Ten quantum particles joined as a tree with four leaves: bounds from springs

Ten distinguishable particles of mass 1, except that numbers 3 and 7 have mass 10, move in the three-dimensional continuum at zero total momentum. They are bonded along 1–2, 1–3, 2–7, 3–4, 3–6, 4–5, 7–8, 7–10, 8–9, and H = Σpᵢ²/2mᵢ + Σ_bonds v(r), with ħ = 1. Bound the ground-state energy E for v = ln r and v = r.

Bounds are rounded outwards (lower ones down, upper ones up), and the constants in their formulas in the safe direction. Percentages come from the printed numbers.

If the kinetic energy is at least Σap², with each p conjugate to its bond, then E is at least the sum of the lowest levels e(a) of ap² + v. The naive split divides each particle's 1/2m equally among its bonds. Any springs kr²/2 on the bonds give a split that wastes nothing: if their ground state has ⟨r²⟩ = (3/2)D on a bond, then a = kD²/2 and p = Σₗ⟨rₗ·r⟩pₗ/⟨r²⟩ (optimized Hall–Post). In the tables D, a and e are rounded down in turn, and sums count each bond of a row. For k = 1 the normal modes' z = ω² solve (z − 1)(10z³ − 43z² + 49z − 14)(10z⁵ − 73z⁴ + 178z³ − 163z² + 48z − 2) = 0, and are 0.0496, 0.435, 0.450, 1, 1.11, 1.21, 2.65, 2.65, 3.04, so Σω = ΣD ≈ 9.71.
bonds | naive a | D | a
1–2 | 1/4 + 1/4 = 1/2 | 1.21914 | 0.74315
1–3, 2–7 | 1/4 + 1/60 = 4/15 | 0.90346 | 0.40811
3–4, 7–8 | 1/60 + 1/4 = 4/15 | 0.95023 | 0.45146
3–6, 7–10 | 1/60 + 1/2 = 31/60 | 1.04608 | 0.54714
4–5, 8–9 | 1/4 + 1/2 = 3/4 | 1.34511 | 0.90466

For v = ln r, scaling gives e(a) ≥ 1.04433 + (ln a)/2. The best springs obey k ∝ 1/D, solved by iteration (0.1 s) and rounded.
bond | naive e | e at k = 1 | tuned k | D | a | e
1–2 | 0.6977 | 0.8959 | 0.65 | 1.4365 | 0.6706 | 0.8445
1–3 (×2) | 0.3834 | 0.5962 | 1 | 0.9311 | 0.4334 | 0.6262
3–4 (×2) | 0.3834 | 0.6466 | 0.91 | 1.0210 | 0.4743 | 0.6713
3–6 (×2) | 0.7141 | 0.7428 | 0.79 | 1.1766 | 0.5468 | 0.7424
4–5 (×2) | 0.9004 | 0.9942 | 0.5 | 1.8630 | 0.8676 | 0.9733
Summing over bonds gives E ≥ 5.4603 (naive), 6.8555 (k = 1) and 6.8709 (tuned k). Parabolas α + 0.513 kr²/2 that touch v lie above it, so envelope theory gives Σα + (3/2)Σω ≤ −0.2577 + 12.5648 × √0.513, and E ≤ 8.7418. A Gaussian with variances sD has ⟨H⟩ ≤ 3.1412/s + 4.5 ln s + 4.1989, so E ≤ 7.0813 at s = 0.698. Write it as exp(−ρ²/4s). Any function of this hyperradius ρ sees at most −0.46537∇² + 9 ln ρ − 10.463 in 27 dimensions, the operator that reproduces those terms, so E ≤ 7.0541. On a tree, a product of two-body ground states has no cross terms, so E ≤ 3 e(1) + 6 e(11/20) ≤ 7.6056, as e(1) ≤ 1.04434.
Thus 6.8709 ≤ E ≤ 7.0541. Relative to ⟨T⟩ = 4.5, the three splits fall short by 35%, 4.4% and 4.1%, and the envelope misses by 38%. Tuning the springs closes 8% of the gap left at k = 1.

For v = r, scaling gives e(a) ≥ 2.3381 a^(1/3). The best springs obey k ∝ 1/√D, solved by iteration (0.1 s) and rounded.
bond | naive e | e at k = 1 | tuned k | D | a | e
1–2 | 1.855 | 2.11781 | 0.84 | 1.30452 | 0.71474 | 2.09047
1–3 (×2) | 1.504 | 1.73429 | 1 | 0.91483 | 0.41845 | 1.74881
3–4 (×2) | 1.504 | 1.79364 | 0.97 | 0.97390 | 0.46001 | 1.80489
3–6 (×2) | 1.876 | 1.91232 | 0.91 | 1.09649 | 0.54704 | 1.91221
4–5 (×2) | 2.124 | 2.26130 | 0.78 | 1.51231 | 0.89196 | 2.25066
Summing over bonds gives E ≥ 15.871 (naive), 17.52091 (k = 1) and 17.52361 (tuned k). Parabolas α + 0.809 kr²/2 that touch v lie above it, so envelope theory gives Σα + (3/2)Σω ≤ 6.190 + 13.755 × √0.809, and E ≤ 18.562. A Gaussian with variances sD has ⟨H⟩ ≤ 3.4387/s + 15.292 √s, so E ≤ 17.575 at s = 0.587. Functions of its hyperradius see at most −0.50944∇² + 2.9704 ρ in 27 dimensions, so E ≤ 17.568. On a tree, a product of two-body ground states has no cross terms, so E ≤ 3 e(1) + 6 e(11/20) ≤ 18.509, as e(1) ≤ 2.33811.
Thus 17.52361 ≤ E ≤ 17.568. Relative to the best upper bound, the three splits fall short by 9.7%, 0.27% and 0.25%, and the envelope misses by 5.7%. Tuning the springs closes 6% of the gap left at k = 1.